Closing an energy window from both sides: 7 electrons in 7 orbitals of Mn(CH₃)₃⁺ with its Mn–C10 bond stretched to 2.40 Å

Mn(CH₃)₃⁺, trigonal planar at the metal, with its Mn–C10 bond stretched from 2.02 to 2.40 Å. Its heavy atoms lie in the xz plane. Bond lengths in Å: Mn–C6 2.02. We keep 7 electrons in 7 localized ROHF/def2-SVP orbitals of the doublet, and freeze the other 44. Filled in the mean field: 1 = d(Mn), 2 = σ(Mn–C10), 3 = σ(Mn–C6). Half filled: 4 = dxy(Mn). Empty: 5 = σ*(Mn–C10), 6 = dyz(Mn), 7 = σ*(Mn–C6).

H = Σ h_pq E_pq + ½ Σ (pq|rs)(E_pq E_rs − δ_qr E_ps), where E_pq = a_p†a_q + b_p†b_q, and a and b annihilate up and down electrons. Our bounds are for this finite model, defined by these rounded integrals, with h_pq = h_qp, (pq|rs) = (qp|rs) = (rs|pq) and all others zero. Repulsion integrals under 15 were replaced by their mean field. All energies are in millihartree.
h11 = −4389, h22 = −3688, h33 = −3030, h44 = −4435, h55 = −2529, h66 = −4371, h77 = −3018, h12 = −8, h13 = −62, h15 = −51, h17 = −202, h23 = 265, h24 = 1, h25 = −897, h27 = 186, h34 = −1, h35 = −25, h37 = −547, h45 = 3, h57 = 174
(11|11) = 849, (11|22) = 599, (11|33) = 399, (11|44) = 814, (11|55) = 384, (11|66) = 800, (11|77) = 501, (22|22) = 555, (22|33) = 352, (22|44) = 619, (22|55) = 411, (22|66) = 602, (22|77) = 424, (33|33) = 481, (33|44) = 403, (33|55) = 275, (33|66) = 407, (33|77) = 409, (44|44) = 876, (44|55) = 395, (44|66) = 792, (44|77) = 509, (55|55) = 433, (55|66) = 383, (55|77) = 305, (66|66) = 842, (66|77) = 505, (77|77) = 434
(12|12) = 24, (14|14) = 24, (16|16) = 23, (17|17) = 23, (23|23) = 22, (24|24) = 23, (25|25) = 142, (26|26) = 21, (35|35) = 29, (37|37) = 111, (46|46) = 33, (47|47) = 16, (57|57) = 15, (67|67) = 15
(11|15) = 22, (11|17) = 55, (11|23) = −55, (11|25) = 211, (11|27) = −49, (11|37) = 133, (11|57) = −29, (22|17) = 34, (22|23) = −25, (22|25) = 124, (22|27) = −39, (22|35) = −31, (22|37) = 101, (33|13) = 18, (33|17) = 15, (33|23) = −49, (33|25) = 75, (33|35) = 46, (33|37) = −60, (33|57) = −38, (44|12) = 18, (44|15) = 30, (44|17) = 50, (44|23) = −53, (44|25) = 218, (44|27) = −49, (44|37) = 138, (44|57) = −29, (55|17) = 16, (55|25) = −16, (55|27) = −26, (55|35) = −50, (55|37) = 45, (55|57) = 16, (66|13) = 15, (66|17) = 53, (66|23) = −59, (66|25) = 213, (66|27) = −51, (66|37) = 132, (66|57) = −32, (77|17) = 27, (77|23) = −43, (77|25) = 113, (77|27) = −19, (77|35) = 17, (77|37) = 15, (77|57) = −34
(12|15) = 15, (17|25) = 18, (23|25) = −41, (23|57) = 15, (25|27) = −17, (25|35) = 21, (25|37) = 49, (25|57) = −28, (27|37) = −21, (35|37) = −32

We want a narrow window on the energy E of the lowest doublet. Is the lower bound or the trial state more at fault? The variational 2-RDM (two-electron reduced density matrix) lower bound, or bootstrap, is a semidefinite program. Its unknowns are the one- and two-body moments (expectation values), and it minimizes ⟨H⟩ under conditions that the true state meets. The moments that it finds, the minimizer, need not be those of any state. They can be taken real, and averaged over spin rotations and the changes of orbitals' signs that leave H unchanged. For an open shell, averaging over rotations makes the program smaller but the bound weaker. We start with the sum rules ⟨N⟩ = 7, ⟨E_pq N⟩ = 7⟨E_pq⟩ and ⟨S²⟩ = ¾, and with ⟨O†O⟩ ≥ 0 for every O that removes two electrons (the P condition), adds two (Q) or moves one (G). At each step we try further conditions, going on to larger ones, up to a limit, if none gains much. We shortlist them by their results, and from that list keep the cheapest that gains at least three quarters as much as the best. We then try some larger trial states, and take the smallest that would gain more than that condition did. As if full CI were out of reach, we allow at most 666 coefficients.

For orbital 1, say, α1 = a1†a1, β1 = b1†b1, α1′ = 1 − α1, n1 = E11, m1 = 2 − n1, q1 = n1 − 1, S1 is its spin, and s1 projects on single occupation. A configuration lists the number of electrons in each orbital. The upper bound comes from a cheap configuration-interaction (CI) trial state, here CI in the configurations 1222000, 1022200, 1220020, 1202002, 1112101, 2122000, 2212000 and 1122100, at −15881.588. Its main configurations, with their weights rounded down, are 1222000 79.4%, 1220020 8.7%, 1022200 4.4%, 1122100 3.0%, 2122000 1.3%, 2212000 1.3%. We start from the minimizer's likeliest configuration, and add others, now and later, in order of their gains in perturbation theory. Numbers are computed in floating point unless they are called proved. Proved bounds are rounded outwards. Unproved energies and gains can be off by 1 in their last digit, as we round them so that they add up. Working uses the printed numbers, an expectation value given without working uses the unrounded moments, and a 0 may be a small number rounded.

Step 1. P, Q and G give −15977.668, which leaves a gap of 96.080. We show a few of the moments, rounded, in units of 10⁻⁴. We mostly pick ones that differ a lot from the trial state's, or that a test below depends on.
moment | meaning | trial state | minimizer
q6 | excess electrons in dyz(Mn) | −8255 | −1104
s6 | dyz(Mn) singly occupied | 0 | 5090
m2n5 | holes in σ(Mn–C10) times electrons in σ*(Mn–C10) | 2145 | 4676
S1·S5 | spin correlation of d(Mn) and σ*(Mn–C10) | −195 | −1791
S5·S6 | spin correlation of σ*(Mn–C10) and dyz(Mn) | 0 | −1217
E51 | an electron from d(Mn) to σ*(Mn–C10) | 266 | 494
E52 | an electron from σ(Mn–C10) to σ*(Mn–C10) | −1357 | −1453
Against the trial state, the minimizer changes the terms of H that move no electrons by +42.89. Among the others, it saves most on moving an electron from d(Mn) to σ*(Mn–C10) (−26.51), then an electron from σ(Mn–C10) to σ*(Mn–C10) (−19.58), then a pair from σ(Mn–C6) to σ*(Mn–C6) (−13.85).

Erdahl's T1 condition is ⟨O†O + OO†⟩ ≥ 0 for any sum O of products of three annihilators. The three-body terms cancel. T2 is like T1, but for products of a creator followed by two annihilators. The negative eigenvalues of the whole T1 matrix, over spin orbitals, add up to −31606 in those units, with most weight on products of the orbitals 146 (9%), 245 (8%), 256 (7%) and 125 (6%). Those of T2 add up to −108861, led by 1†25 (3%), 5†56 (3%), 5†15 (3%) and 4†46 (2%).

To find the numbered tests, we scan thousands of simple inequalities at the minimizer, and pick a few that it breaks, favouring short ones with a large estimated gain.

(1) Let T = S3 + S5, the spin of σ(Mn–C6) and σ*(Mn–C10), and R = S − T. They must couple to spin ½, so T·S = ½(S² + T² − R²) is 0 if T² = 0, and otherwise has these ranges: T² = ¾, −¼ to ¾; T² = 2, −½ to 1. So T² + 3 T·S ≥ 0.
⟨T²⟩ = ⟨¾ s3 + ¾ s5 + 2 S3·S5⟩ = ¾(1427) + ¾(1691) + 2(278) = 2894.5
⟨T·R⟩ = ⟨S1·S3 + S2·S3 + S3·S4 + S3·S6 + S3·S7 + S1·S5 + S2·S5 + S4·S5 + S5·S6 + S5·S7⟩ = −1162 + (−10) + (−816) + (−1150) + (−52) + (−1791) + (−171) + (−618) + (−1217) + (−57) = −7044
With T·S = T² + T·R, ⟨T² + 3 T·S⟩ = ⟨4 T² + 3 T·R⟩ = 4(2894.5) + 3(−7044) = −9554, which is impossible. The trial state gives 514.

(2) X = α1 + β2′ + β3′ − β5 − β7 takes integer values, so X(X − 1) ≥ 0.
⟨½X(X − 1)⟩ = ⟨β5 + β7 + α1β2′ + α1β3′ − α1β5 − α1β7 + β2′β3′ − β2′β5 − β2′β7 − β3′β5 − β3′β7 + β5β7⟩ = 1617 + 544 + 418 + 277 − 1273 − 344 + 447 − 1226 − 352 − 432 − 512 + 226 = −610, which is impossible. The trial state gives 134. Mixing in 610/744 ≈ 82% of the trial state would repair it, so alone it can close at most that much of the gap.

Braces limit O to some orbitals. Three sets in braces give the orbitals for each of O's three factors. Doublet or quartet limits O to that spin.
A condition's cost is its number of Lagrange multipliers: one for an equation or inequality, and r(r + 1)/2 for each spin block with r rows, which makes 3724 for P, Q and G. Its least eigenvalue is that of its matrix at the current minimizer, in the moments' units, with a row for each distinct product of operators. Its gain is the rise in the bound when we add it and solve again.
To search for good orbitals for a type of condition, we estimate the gains of many choices, solve with up to three of the most promising, and list the best. Other candidates may just take the orbitals of a numbered test. In all we solve with 13 conditions, and list 6.
condition | cost | least eigenvalue | gain
(2) alone | 1 | – | 2.737
(1) for every choice of orbitals | 21 | – | 12.482
T2 on {1,5}†{5}{1,2} | 46 | −501 | 2.231
quartet T1 on {1,3,5,6,7} | 55 | −473 | 2.684
quartet T2 on {1,2,5}†{1,5,6}{2,5,6} | 171 | −816 | 5.773
T1 on {4,6}{1,2,5}{1,2,5} | 192 | −834 | 4.615
We keep (1) for every choice of orbitals, and the gap falls to 83.598.

We can also lower the upper bound. The trial state has 13 coefficients, one for each spin-adapted configuration, and we try some with more.
trial state | coefficients | fall in energy
the same CI with 1020220 and 1202101 added | 16 | 6.923
the same CI with 1020220, 1202101, 1022101, 1002202, 1200022, 1112002, 1112200 and 2112100 added | 26 | 15.579
CI with at most one singly occupied orbital | 140 | 8.323
multireference CISD (up to two electrons moved from 1222000, 1220020 or 1022200) | 374 | 31.744
We move to the same CI with 1020220, 1202101, 1022101, 1002202, 1200022, 1112002, 1112200 and 2112100 added, at −15897.167, and the gap falls to 68.019.

Step 2. The unit is now 10⁻³.
moment | meaning | trial state | minimizer
q6 | excess electrons in dyz(Mn) | −676 | −180
s6 | dyz(Mn) singly occupied | 0 | 362
S1·S5 | spin correlation of d(Mn) and σ*(Mn–C10) | −19 | −139
S4·S6 | spin correlation of dxy(Mn) and dyz(Mn) | 0 | 71
E51 | an electron from d(Mn) to σ*(Mn–C10) | 22 | 38

The negative eigenvalues of T1 add up to −2484, led by 245 (9%), 146 (8%), 125 (7%) and 256 (7%). Those of T2 add up to −8461, led by 1†25 (4%), 4†46 (3%), 5†15 (3%) and 6†14 (2%).

(3) W = 2 S1·S5 + S2·S5 vanishes unless σ*(Mn–C10) has an unpaired electron. If only orbital 1 has one too, W ≥ −3/2, and if only 2 has, W ≥ −¾. If both have, W is ¾ in the quartet and −¾ ± ½√3 in the doublets. So, rounding down, W ≥ −(13/8) s5.
⟨(13/8) s5 + 2 S1·S5 + S2·S5⟩ = (13/8)(133) + 2(−139) + (−18) ≈ −80, which is impossible. The trial state gives 15.4.

(4) While dxy(Mn) holds one electron, the other orbitals have spin 0 or 1, to make ½ in all. Then S4·S = ½(S² + S4² − (S − S4)²) is ¾ or −¼. So S4·S ≤ ¾ s4.
⟨S4·S⟩ = ⟨¾ s4 + S1·S4 + S2·S4 + S3·S4 + S4·S5 + S4·S6 + S4·S7⟩ = ¾(32) + 49 + 0 + (−14) + (−6) + 71 + 1 = 125
⟨¾ s4 − S4·S⟩ = ¾(32) − 125 = −101, which is impossible. The trial state gives 0.

We can ask that a few orbitals have a positive reduced density matrix, with only the electron numbers and spins that the other orbitals can complete. Its higher moments are new unknowns, shared with any other condition on those orbitals. A density matrix has a row for each allowed state. Higher moments are chosen to make the least eigenvalue as large as possible, even where kept conditions share them.
We solve with 20 conditions, and list 9. From a long list like this one we also drop some at random, but never the best of all.
condition | cost | least eigenvalue | gain
(4) alone | 1 | – | 0.586
(4) for every choice of orbitals | 7 | – | 2.311
density matrix of {1,2,5} | 105 | −4.4 | 3.010
quartet T2 on {1,2,5}†{1,5,6}{2,5,6} | 171 | −50 | 2.343
quartet T1 on {1,2,3,4,5,7} | 210 | −46 | 2.469
quartet T2 on {1,2,3,5} | 300 | −59 | 4.919
density matrices of {1,2,5}, {1,3,5}, {1,4,5} and {1,5,7} | 420 | −5.3 | 3.764
quartet T2 on {1,2,3,5}†{1,3,5,7}{2,3,5,7} | 820 | −62 | 7.293
T1 on {1,2,3,5,7} | 875 | −55 | 9.444
We keep quartet T2 on {1,2,3,5}†{1,3,5,7}{2,3,5,7}, and the gap falls to 60.726.

trial state | coefficients | fall in energy
the same CI with 1120120 and 1202200 added | 29 | 3.273
CI with a fixed number of electrons in each group of orbitals (1 in {1}, 2 in {2,5}, 2 in {3,7}, 2 in {4,6}) | 76 | 15.959
CISDT (up to three electrons moved from 1222000) | 465 | 28.364
CI with at most three singly occupied orbitals | 560 | 27.836
We move to CI with a fixed number of electrons in each group of orbitals (1 in {1}, 2 in {2,5}, 2 in {3,7}, 2 in {4,6}), at −15913.126, and the gap falls to 44.767.

Step 3.
moment | meaning | trial state | minimizer
s4 | dxy(Mn) singly occupied | 1000 | 46
q4q6 | excess electrons in dxy(Mn) times excess electrons in dyz(Mn) | 0 | −428
S1·S6 | spin correlation of d(Mn) and dyz(Mn) | −515 | 123
S4·S6 | spin correlation of dxy(Mn) and dyz(Mn) | 247 | 88
E51 | an electron from d(Mn) to σ*(Mn–C10) | 0 | 43
Against the trial state, the minimizer changes the terms of H that move no electrons by +76.37. Among the others, it saves most on moving an electron from d(Mn) to σ*(Mn–C10) (−20.18), then a pair from dxy(Mn) to dyz(Mn) (−15.86), then an electron from σ(Mn–C6) to d(Mn) (−14.37).

The negative eigenvalues of T1 add up to −1854, led by 146 (19%), 245 (7%), 256 (7%) and 367 (5%). Those of T2 add up to −5874, led by 4†46 (5%), 6†14 (3%), 6†25 (3%) and 4†14 (2%).

(5) The spin of dyz(Mn) can couple to dxy(Mn) only while that holds one electron, and S4·S6 is −¾ in a singlet and ¼ in a triplet. So S4·S6 ≤ ¼ s4.
⟨¼ s4 − S4·S6⟩ = ¼(46) − 88 = −76.5, which is impossible. The trial state gives 2.6.

(6) X = α1 + β1 + β4 + α6 + β6 − 2 takes integer values, so X(X − 1) ≥ 0.
⟨½X(X − 1)⟩ = ⟨3 − 2 α1 − 2 β1 − 2 β4 − 2 α6 − 2 β6 + α1β1 + α1β4 + β1β4 + α1α6 + β1α6 + α1β6 + β1β6 + β4α6 + β4β6 + α6β6⟩ = 3000 − 2(508) − 2(508) − 2(658) − 2(419) − 2(419) + 268 + 229 + 263 + 212 + 130 + 130 + 212 + 152 + 211 + 190 = −27, which is impossible. The trial state gives 0.

We solve with 9 conditions, and list 8.
condition | cost | least eigenvalue | gain
(6) alone | 1 | – | 0.331
density matrix of {4,6} | 15 | −38 | 1.023
(5) for every choice of orbitals | 42 | – | 0.868
quartet T2 on {1,2,3,7}†{2,5,7}{3,5,7} | 300 | −15 | 0.849
quartet T1 | 630 | −29 | 0.797
T1 on {1,2,3,5,7} | 875 | −32 | 5.900
density matrix of {1,4,5,6} | 943 | −2.6 | 6.633
T2 on {4,5,6}†{1,4,6}{1,4,5,6} | 1206 | −118 | 2.105
We keep T1 on {1,2,3,5,7}, and the gap falls to 38.867.

trial state | coefficients | fall in energy
the same CI with 1201111, 2211010 and 1021111 added | 88 | 7.837
CISD (up to two electrons moved from 1221010) | 286 | 12.135
CI with at most three singly occupied orbitals | 560 | 11.877
CISDT (up to three electrons moved from 1221010) | 616 | 18.140
We move to the same CI with 1201111, 2211010 and 1021111 added, at −15920.963, and the gap falls to 31.030.

Step 4.
moment | meaning | trial state | minimizer
s4 | dxy(Mn) singly occupied | 1000 | 51
q1q4 | excess electrons in d(Mn) times excess electrons in dxy(Mn) | 0 | −475
q4q6 | excess electrons in dxy(Mn) times excess electrons in dyz(Mn) | 0 | −264
S1·S6 | spin correlation of d(Mn) and dyz(Mn) | −512 | 89
E51 | an electron from d(Mn) to σ*(Mn–C10) | 0 | 50

The negative eigenvalues of T1 add up to −1442, led by 146 (24%), 245 (12%), 166 (5%) and 256 (5%). Those of T2 add up to −4429, led by 4†46 (6%), 6†14 (4%), 4†16 (3%) and 5†45 (3%).

(7) This tests the spins and occupations of d(Mn), dxy(Mn) and dyz(Mn) with the T1 operators u = a1a4b6 and v = a1b4a6, writing (u,v) for ⟨u†v + vu†⟩.
(u,u) = ⟨α1α4β6 + α1′α4′β6′⟩ = ⟨1 − α1 − α4 − β6 + α1α4 + α1β6 + α4β6⟩ = 1000 − 504 − 645 − 423 + 215 + 118 + 187 = −52, which is already impossible
(v,v) = ⟨α1β4α6 + α1′β4′α6′⟩ = ⟨1 − α1 − β4 − α6 + α1β4 + α1α6 + β4α6⟩ = 1000 − 504 − 645 − 423 + 196 + 178 + 187 = −11, which is already impossible
(u,v) = ⟨−a4†b6†b4a6⟩ = 62
For O = u − v, (O,O) = −52 + (−11) − 2(62) = −187, which is impossible. The trial state gives 4.8.

We solve with 11 conditions, and list 6.
condition | cost | least eigenvalue | gain
T1 on {1,4,6} | 37 | −111 | 1.561
(7) for every choice of orbitals | 105 | – | 1.228
T1 on {4,6}{1,4,5,6}{2,3,4,6} | 673 | −133 | 3.341
density matrix of {1,4,5,6} | 943 | −2.6 | 5.303
T2 on {1,4,6}†{1,4,6}{1,4,5,6} | 1206 | −127 | 2.395
quartet T2 on {1,2,3,5,6}†{1,4,5,6}{2,4,5,6} | 1275 | −27 | 0.594
We keep the density matrix of {1,4,5,6}, and the gap falls to 25.727.

trial state | coefficients | fall in energy
the same CI with 1111012, 0221110, 1111210, 1201210, 2121010, 2111110, 2011210 and 0121111 added | 116 | 8.418
multireference CISD (up to two electrons moved from 1221010, 1021210 or 1121110) | 530 | 10.742
CI with at most three singly occupied orbitals | 560 | 4.040
CISDT (up to three electrons moved from 1221010) | 616 | 10.303
We move to the same CI with 1111012, 0221110, 1111210, 1201210, 2121010, 2111110, 2011210 and 0121111 added, at −15929.381, and the gap falls to 17.309.

Step 5.
moment | meaning | trial state | minimizer
s4 | dxy(Mn) singly occupied | 1000 | 174
S1·S4 | spin correlation of d(Mn) and dxy(Mn) | −420 | 25
S1·S6 | spin correlation of d(Mn) and dyz(Mn) | −495 | 23
E12 | an electron from σ(Mn–C10) to d(Mn) | −77 | −268
E52 | an electron from σ(Mn–C10) to σ*(Mn–C10) | −153 | −183
Against the trial state, the minimizer changes the terms of H that move no electrons by +65.16. Among the others, it saves most on moving an electron from σ(Mn–C10) to d(Mn) (−14.64), then an electron from σ(Mn–C10) to σ*(Mn–C10) (−13.36), then a pair from d(Mn) to dxy(Mn) (−9.21).

The negative eigenvalues of T1 add up to −893, led by 256 (10%), 367 (9%), 146 (9%) and 347 (8%). Those of T2 add up to −2688, led by 2†26 (4%), 6†25 (3%), 3†34 (3%) and 1†37 (3%).

T2′ extends T2 by letting each of its two squares add its own single annihilators, on any of the same orbitals, to O.
We solve with 24 conditions, and list 9.
condition | cost | least eigenvalue | gain
quartet T2 on {1,3,5,7} | 300 | −6.2 | 0.403
T1 on {4,6}{1,4,5,6}{2,3,4,6} | 673 | −25 | 0.229
density matrix of {2,3,5,7} | 943 | −0.18 | 1.736
T2 on {1,2,3,5,7}†{5,7}{1,2,3} | 2295 | −5.7 | 0.535
quartet T2 on {1,2,3,5,7}†{3,5,6,7}{1,2,5,6,7} | 2485 | −14 | 1.085
T1 on {1,2,3,4,5,6} | 2695 | −52 | 1.316
all of T1 | 6958 | −56 | 2.824
T2′ on {1,2,3,5,7} | 10455 | −18 | 4.056
T2 on {1,2,3,4,5,6}†{1,2,4,6}{1,2,3,4,6} | 12270 | −43 | 0.364
The last addition has cut the gain of T1 on {4,6}{1,4,5,6}{2,3,4,6} from 3.341 to 0.229. We keep T2′ on {1,2,3,5,7}, and the gap falls to 13.253.

trial state | coefficients | fall in energy
the same CI with 1121011, 2201011 and 2101210 added | 125 | 0.936
the same CI with 1121011, 2201011, 2101210, 1011112, 2111011, 1101211, 1211110 and 0021211 added | 147 | 1.473
multireference CISD (up to two electrons moved from 1221010, 1021210 or 1121110) | 530 | 2.324
CISDT (up to three electrons moved from 1221010) | 616 | 1.885
The condition gained more, so the trial state stays.

We stop here, at our limit of five steps.

These five additions cost 13114. Leaving out each addition in turn would lose 6.826, 0.000, 0.390, 5.402 and 4.056. So quartet T2 on {1,2,3,5}†{1,3,5,7}{2,3,5,7} could now be dropped. For comparison, with the last trial state, P, Q and G would leave 22.744 with all of T1 at a cost of 6958, or 9.238 with all of T2′ at a cost of 74781.

For the member of the multiplet with Sz = S, which S₊ annihilates, instead of the average over rotations, P, Q and G alone would cost 10675 and leave an energy gap of 26.544.

For the conditions that we kept, the Lagrange multipliers write H as a constant plus terms with nonnegative expectation values (a sum-of-squares certificate, too long to print). Rounding them and the trial state, checking in exact arithmetic and rounding the result outwards proves −15942.634 ≤ E ≤ −15929.380.
Evaluating the certificate in the trial state shows where the remaining gap is, rounded so as to add up: 0.682 in P, 0.999 in Q, 3.183 in G, 0.837 in (1) for every choice of orbitals, 0.487 in T1 on {1,2,3,5,7}, 1.938 in the density matrix of {1,4,5,6} and 5.127 in T2′ on {1,2,3,5,7}. The other condition has under 0.001. Full CI, which is affordable here, gives −15935.356, so 5.975 of the gap is the trial state's own error.